Rabi model with a Kerr term: lowest level of a sector

A doublet (σz = ±1, σ₊ = σ₋† = |↑⟩⟨↓|) couples to an untruncated oscillator a. In units of a's quantum,
H = a†a + 0.5σz + 0.5a†²a² + 0.8(a + a†)(σ₊ + σ₋).
Enclose the lowest energy E among the states that H connects to |0,↓⟩ (no quanta).

Bounds are rounded outwards (lower ones down, upper ones up). Gaps, misses and percentage errors come from the printed numbers.

aσ₊ annihilates |0,↓⟩, and a†σ₊ and a†σ₋ alternately generate |0,↓⟩, |1,↑⟩, |2,↓⟩, |3,↑⟩, |4,↓⟩, …. In this chain d(n) = ⟨n|H|n⟩ and β(n) = ⟨n−1|H|n⟩², counting sites from 0.
|2j,↓⟩: d(2j) = 2j − 0.5 + 0.5(2j)(2j−1) = 2j² + j − 0.5, β(2j) = 0.64(2j).
|2j+1,↑⟩: d(2j+1) = (2j+1) + 0.5 + 0.5(2j+1)(2j) = 2j² + 3j + 1.5, β(2j+1) = 0.64(2j+1).
Thus d = −0.5, 1.5, 2.5, 6.5, 9.5, 15.5, 20.5, 28.5, … and β = 0, 0.64, 1.28, 1.92, 2.56, 3.2, 3.84, 4.48, ….

For any weight q > 0, a link can lower the energy by at most qψ(n)² + (β/q)ψ(n−1)², by a completed square. So H ≥ diag R, with R(n) = d(n) − q(n) − β(n+1)/q(n+1) and q(0) = 0. The weights q(2j) = 2j and q(2j+1) = 1.6(2j+1) give
R(2j) = 2j² + j − 0.5 − 2j − 0.4 = 2j² − j − 0.9,
R(2j+1) = 2j² + 3j + 1.5 − 1.6(2j+1) − 0.64 = 2j² − 0.2j − 0.74.
So R = −0.9, −0.74, 0.1, 1.06, 5.1, … and E ≥ R(0) = −0.9.

Now keep sites 0 to 4 exact. For the tail, q(2j) = 1.25(2j) and q(2j+1) = 1.25(2j+1) give
R(2j) = 2j² + j − 0.5 − 1.25(2j) − 0.512 = 2j² − 1.5j − 1.012,
R(2j+1) = 2j² + 3j + 1.5 − 1.25(2j+1) − 0.512 = 2j² + 0.5j − 0.262.
Beyond site 4, R(n) ≥ R(5) = 8.738 ≥ x = −0.835, so there the pivots of H − x, eliminated inwards by p(n) = d(n) − x − β(n+1)/p(n+1), are at least q(n). From q(5) = 6.25, rounding down:
p(4): 10.335 − 3.2/6.25 → 9.823
p(3): 7.335 − 2.56/9.823 → 7.074
p(2): 3.335 − 1.92/7.074 → 3.063
p(1): 2.335 − 1.28/3.063 → 1.917
p(0): 0.335 − 0.64/1.917 → 0.001
All are positive, so E ≥ −0.835. The state ψ = (50, −21, 8, −2) has Σψ² = 3009 and Σdψ² = −1250 + 661.5 + 160 + 26 = −402.5, and the links subtract 2(1050√0.64 + 168√1.28 + 16√1.92) ≥ 2104.4, so ⟨H⟩ ≤ (−402.5 − 2104.4)/3009 ≤ −0.833.

The coupling lowers the level by S = d(0) − E ≈ 0.334. Each row is a separate certificate, whose pivots keep more digits than the worked ones.
last site kept | lower (pivots) | upper (chain cut there) | gap/S | time
1 | −0.849 | −0.780 | 0.21 | 4 ms
2 | −0.840 | −0.829 | 0.033 | 3 ms
3 | −0.83422 | −0.83382 | 0.0012 | 3 ms
4 | −0.8340173 | −0.8340074 | 3.0e-5 | 3 ms
5 | −0.83401122 | −0.83401109 | 3.9e-7 | 3 ms
6 | −0.8340111332 | −0.8340111321 | 3.3e-9 | 3 ms

The bound −0.9 misses by 20% of S, of which 68% is ⟨R⟩ − R(0) and 32% the dropped squares. Uncertified, ⟨a†a⟩ ≈ 0.187 and ⟨σz⟩ ≈ −0.708.

Second-order perturbation theory about site 0 gives −0.5 − 0.64/2 ≈ −0.820000, which is too high by 4.2% of S. Fourth order adds (0.64/2²)(0.64/2 − 1.28/3) ≈ −0.017067, and the sum, −0.837067, is too low by 0.91% of S. Without the odd links (rotating-wave approximation) the lowest level is the unpaired |0,↓⟩, at −0.5, which is too high by 100% of S.

With the couplings scaled by λ, new round weights, and the miss and S taken from each row's upper bound:
λ | bound from the least R | E | its miss/S
0.25 | −0.52500 | [−0.52007, −0.52006] | 25%
0.5 | −0.6000 | [−0.5811, −0.5810] | 23%
1.5 | −1.400 | [−1.273, −1.272] | 17%
2 | −2.100 | [−1.883, −1.882] | 16%
3 | −3.880 | [−3.473, −3.472] | 14%